Quantum bond vibrations in a C₂₅H₁₅ skeleton with six six-membered rings

In a Su–Schrieffer–Heeger model without Coulomb terms, 25 π electrons in all, each of spin ½, move on 25 carbon atoms, bonded along 1–2–3–4–5–6–7–8–9–10–11–12–13–14–15–16–17–18–9, 1–25–24–4, 6–11, 7–23–24, 10–15, 13–22–21–20–19–14. The one-electron matrix h has −t on each of the 30 bonds, and each t is the coordinate of its own untruncated oscillator, with the potential (t − 1)²/κ and the quantum ω. In units of an unstrained bond's hopping, κ = 0.8 and ω = 0.1. Enclose the ground energy E, counted from the free oscillators' zero-point energy.

Bounds are rounded outwards (lower ones down, upper ones up), and both terms of a bond's energy are rounded so as to lower it. The tables' gaps come from the printed numbers.

At t = 1, det(x + h) = x(x − 1)²(x + 1)²(x²⁰ − 28x¹⁸ + 333x¹⁶ − 2206x¹⁴ + 8970x¹² − 23242x¹⁰ + 38511x⁸ − 39737x⁶ + 23896x⁴ − 7297x² + 825). The occupied Hückel levels are −2.583, −2.319, −2.061, −1.835, −1.581, −1.379, −1.310, −1.191, −1.000, −1.000, −0.740, −0.504, 0, the last singly, which before rounding give −35.004. A Lewis structure that doubles 1–25, 3–4, 5–6, 7–8, 9–18, 10–15, 11–12, 13–22, 14–19, 16–17, 20–21, 23–24, at t = 1.8, gives E ≤ −12·2.8 = −33.6.

At any geometry the electrons' energy is at least −tr|X|, with X = h − μ, and tr|X| ≤ tr(A + XA⁻¹X)/2 for every matrix A > 0. That is quadratic in the t's, so H lies above a set of softened harmonic oscillators. For μ = 0 and a diagonal A, each atom adds −A/2. A bond gains −ct², with c the mean of 1/A on its two atoms, and its ground energy is −c/(1 − κc) + (ω/2)(√(1 − κc) − 1).
A = 2.4, as in McClelland's bound, gives E ≥ −25·1.2 − 30(0.625 + 0.0092) = −49.026. Better, take A = 2.2 on the 15 atoms with two bonds and 2.6 on the ten atoms with three bonds:
eight bonds of type 2–2: c = 5/11, 1 − κc = 7/11, energy −0.7143 − 0.0102
14 bonds of type 2–3: c = 60/143, 1 − κc = 95/143, energy −0.6316 − 0.0093
eight bonds of type 3–3: c = 5/13, 1 − κc = 9/13, energy −0.5556 − 0.0084
So E ≥ −(15·2.2 + 10·2.6)/2 − 8·0.7245 − 14·0.6409 − 8·0.564 = −48.7806.

From above, relaxing the bonds to t = 1 + κp, with p the bond order, moves the levels to −3.71, −3.38, −3.03, −2.70, −2.36, −2.04, −1.96, −1.77, −1.47, −1.42, −1.16, −0.84, 0, at an elastic cost of 8.362. From the unrounded levels, that determinant gives E ≤ −43.340, and mixing in states with one phonon and one electron–hole pair gives E ≤ −43.448 (40 ms). The tables give upper minus lower bound relative to the upper bound's gain over Hückel, here 8.444. The choice A = |X|, with μ at the Fermi level, makes the inequality exact at one geometry, but here μ lies on the half-filled level, so |X| is singular. The first two rows are worked above, and the last bound is a separate certificate with a full matrix A.
A | E ≥ | gap
a number | −49.026 | 66%
by number of bonds | −48.7806 | 63%
optimized (10 ms) | −43.969 | 6.2%

The optimized A leaves frequencies of 0.30 to 0.83 times ω. Against the determinant it loses 0.629, 25% of that in the potential's minimum and 75% in zero-point energy, while the phonon admixture gains 0.108. Uncertified:
bonds | relaxed t | mean t in the lower bound
1–2, 9–18, 13–22 | 1.44 | 1.44
1–25 | 1.61 | 1.60
2–3 | 1.60 | 1.59
3–4 | 1.43 | 1.43
4–5, 7–8 | 1.45 | 1.44
4–24 | 1.41 | 1.40
5–6 | 1.56 | 1.55
6–7 | 1.37 | 1.37
6–11 | 1.31 | 1.31
7–23, 23–24 | 1.48 | 1.48
8–9 | 1.46 | 1.46
9–10, 10–11 | 1.40 | 1.39
10–15 | 1.45 | 1.45
11–12, 17–18 | 1.55 | 1.54
12–13 | 1.42 | 1.42
13–14 | 1.44 | 1.43
14–15 | 1.34 | 1.34
14–19 | 1.47 | 1.47
15–16, 20–21 | 1.48 | 1.47
16–17 | 1.52 | 1.52
19–20 | 1.57 | 1.57
21–22 | 1.59 | 1.58
24–25 | 1.40 | 1.41

one change | range of relaxed t | E ≥, optimized A | E ≤ | gap
ω = 0.03 | as above | −43.627 | −43.374 | 3.0%
ω = 0.3 | as above | −44.842 | −43.630 | 14%
ω = 0.5 | as above | −45.646 | −43.782 | 21%
ω = 1 | as above | −47.506 | −44.080 | 38%
κ = 0.1 | 1.04 to 1.07 | −36.178 | −36.062 | 11%
κ = 0.2 | 1.08 to 1.15 | −37.306 | −37.119 | 8.8%
κ = 0.3 | 1.13 to 1.22 | −38.425 | −38.175 | 7.9%
κ = 1.2 | 1.45 to 1.94 | −48.388 | −47.667 | 5.7%
κ = 1.5 | 1.54 to 2.21 | −51.711 | −50.836 | 5.5%